31 electrons in a three-dimensional parabolic dot

N = 31 electrons have H = Σ½(pᵢ² + rᵢ²) + ΣV(rᵢⱼ) on ℝ³, in oscillator units, with V = 1/r for each of 465 pair distances r. This is Hooke's atom with ω = 1 in atomic units. E is the ground-state energy.

Bounds are rounded outwards (lower ones down, upper ones up), and the constants in the Onsager bound in the safe direction. Gaps come from the printed numbers.

Filling shells gives 2 × 1.5 + 6 × 2.5 + 12 × 3.5 + 11 × 4.5 = 109.5 for V = 0, of which 108 is internal. Keeping fractions x of the internal kinetic energy and y of the trap leaves 108√(xy).

Tangent: convexity in r² gives 1/r ≥ 3/(2 × 3.55) − r²/(2 × 3.55³). Over 465 pairs that uses 31 × 1/3.55³ = 0.69291 of the trap, so E ≥ 1.5 + 108√0.30709 + 697.5/3.55, at least 257.82.

Pairs: give them 0.2 of the kinetic energy and 0.76 of the trap, as 0.4p²/31 + 0.76r²/62 + 1/r each. Its levels are certified to be at least 0.4577 if even and 0.4599 if odd, and the Young diagram [2¹⁵,1] allows the most even pairs, (465 − 210)/2 = 127.5. So E ≥ 1.5 + 108√(0.8 × 0.24) + 127.5 × 0.4577 + 337.5 × 0.4599 ≥ 262.39. Giving them everything, as Hall and Post do, yields 254.65.

Onsager: centre a countercharge 31 on the centre of mass, ρ = 0, filling a ball of radius 3.5. Its potential is at least 46.5(1 − ρ²/36.75)/3.5, and its self-energy is 576.6/3.5. Spreading each electron in a ball of radius 3.5/∛31 costs at most 0.9∛31/3.5. As field energy is positive, ΣV + 0.723033 × ½Σρᵢ² ≥ 1 × (247.1142 − 25.0413) up to rounding, so E ≥ 1.5 + 108√0.276967 + 222.0729, at least 280.41.

From above, average the C(20, 11) determinants of least quanta at internal frequency Ω. By relative quanta q, with 1/r in units of √(Ω/2π):
q | pairs | ⟨1/r⟩ | product
0 | 23333/608 | 2 | 76.753
1 | 104913/608 | 4/3 | 230.072
2 | 17781/304 | 7/6 | 68.238
3 | 40575/304 | 1 | 133.470
4 | 16125/608 | 11/12 | 24.311
5 | 20097/608 | 5/6 | 27.545
6 | 385/152 | 25/32 | 1.979
The sum is 562.368, so the energy is 1.5 + 54(Ω + 1/Ω) + 224.352√Ω, and Ω = 0.5 gives E ≤ 295.15.

Relative to the shift 295.15 − 109.5, the gaps are 20% for the tangent, 18% for pairs and 7.9% for Onsager, so 280.41 ≤ E ≤ 295.15.

For other N:
N | free | tangent point | tangent bound | radius | Onsager | Ω | upper
15 | 42.5 | 3 | 81.33 | 2.95 | 85.29 | 0.6 | 91.27
30 | 105 | 3.55 | 244.70 | 3.45 | 265.68 | 0.51 | 279.88
32 | 114 | 3.6 | 271.21 | 3.55 | 295.38 | 0.5 | 310.68
62 | 271 | 4.3 | 787.61 | 4.25 | 881.75 | 0.42 | 915.43